A donor at the edge of a square quantum well in a magnetic field

An electron between hard walls at z = 0 and 1.5 has H = ½(p + A)² − 1/r, with r measured from z = 0 on the axis, and A = 2.5(−y, x), in effective atomic units. In the continuum, enclose E, the lowest level with L_z = −1, measured from (2/9)π² + 2.5.

Bounds are rounded outwards (lower ones down, upper ones up), with the costs Δ rounded down, and θ and the lowest K up. Percentages come from the printed bounds, and the one after “at most” is rounded up.

With ρ the distance in the plane, 1/r ≤ 1/ρ, and dropping the diamagnetic term gives the two-dimensional level n = 3/2, E ≥ −2/9 − 5, the last term being B(L_z − 1)/2.

Subband n is sin(nπz/1.5). The next six subbands, 2, 3, 4, 5, 6 and 7, cost 3, 8, 15, 24, 35 and 48 times (2/9)π² more than the lowest, or at least Δ = 6.57, 17.5, 32.8, 52.6, 76.7 and 105. Hydrogen's ground state and the diamagnetic inequality give ⟨1/r⟩ ≤ √(2⟨K⟩) for the whole kinetic energy K. The ratio of that bound to K's excess over the threshold falls as K grows. So in the higher subbands it is greatest at their lowest K, about 11.3, where it's √22.6/6.57 ≤ θ = 0.73. So 0.27Δ is left after the attraction. Let V(ρ) be the elements of 1/r from the lowest subband, with V₁ the diagonal one. Keeping that subband alone, the planar well of depth V₁ bounds E from above. Completing a square with each higher subband's remaining cost gives the deeper well W = V₁ + ΣV²/(0.27Δ), which bounds it from below. The table shows three of the V. Its W sums five, unrounded, and charges the rest of the variance to the sixth Δ.
ρ | 1/ρ | V₁ | V to 2 | V to 3 | V to 4 | variance of 1/r | W | 3.02/ρ − 4.815 + 3.125ρ²
0.06 | 16.7 | 1.60 | 0.73 | 0.40 | 0.29 | 0.90 | 1.95 | 45.5
0.09 | 11.1 | 1.58 | 0.70 | 0.36 | 0.25 | 0.75 | 1.89 | 28.8
0.1 | 10.0 | 1.57 | 0.69 | 0.35 | 0.24 | 0.70 | 1.87 | 25.4
0.2 | 5.00 | 1.47 | 0.56 | 0.23 | 0.13 | 0.39 | 1.66 | 10.4
0.3 | 3.33 | 1.36 | 0.45 | 0.15 | 0.072 | 0.23 | 1.48 | 5.53
0.4 | 2.50 | 1.25 | 0.35 | 0.088 | 0.039 | 0.14 | 1.33 | 3.24
0.6 | 1.67 | 1.07 | 0.22 | 0.029 | 0.013 | 0.051 | 1.10 | 1.34
0.9 | 1.11 | 0.856 | 0.12 | 0.0019 | 0.0041 | 0.014 | 0.864 | 1.07
1 | 1.00 | 0.800 | 0.097 | −0.0010 | 0.0033 | 0.0094 | 0.805 | 1.33
2 | 0.500 | 0.466 | 0.020 | −0.0028 | 0.0011 | 4.1e-4 | 0.466 | 9.20
The last column is proved to exceed W, so E ≥ −5 + 4.815 − 3.02²/(2·1.5²) ≥ −2.212. The mean squared separation along z is 2.25·(1/3 − 0.5/π²) ≈ 0.636, so far out V₁ ≈ 1/ρ − 0.318/ρ³.

Fine staircases put V₁'s level between −0.9321 and −0.9315, so E ≤ −0.9315. All the V² add up to the variance of 1/r in the lowest subband, so W's sum can stop after a few terms, with the remainder charged to the next Δ:
terms | next Δ | lower | gap/binding | seconds
0 | 6.57 | −0.9570 | 2.7% | 0.5
1 | 17.5 | −0.9559 | 2.6% | 0.5
2 | 32.8 | −0.9558 | 2.6% | 0.5
3 | 52.6 | −0.9558 | 2.6% | 0.5
5 | 105 | −0.9558 | 2.6% | 0.6
So one subband misses at most 2.7% of the binding energy, which is taken at the upper bound. The staircases' own error is 2.5% of the last gap.

The one-subband state has ⟨ρ⟩ ≈ 0.819 and ⟨V₁⟩ ≈ 0.939, and ⟨V²⟩/Δ is 0.041/6.57 ≈ 0.0062 for 2, 0.0022/17.5 ≈ 1.3e-4 for 3, 5.8e-4/32.8 ≈ 1.8e-5 for 4, 1.2e-4/52.6 ≈ 2.3e-6 for 5 and 4.9e-5/76.7 ≈ 6.4e-7 for 6 (uncertified).

Moving the donor (at the centre only odd n couple):
its z | θ | lower | upper | gap/binding
0.75 | 0.39 | −1.32771 | −1.32248 | 0.40%
0.5625 | 0.73 | −1.3117 | −1.2844 | 2.1%
0.375 | 0.73 | −1.2300 | −1.1849 | 3.8%
0.1875 | 0.73 | −1.0954 | −1.0572 | 3.6%
0 | 0.73 | −0.9558 | −0.9315 | 2.6%
−0.375 | 0.73 | −0.73963 | −0.72974 | 1.4%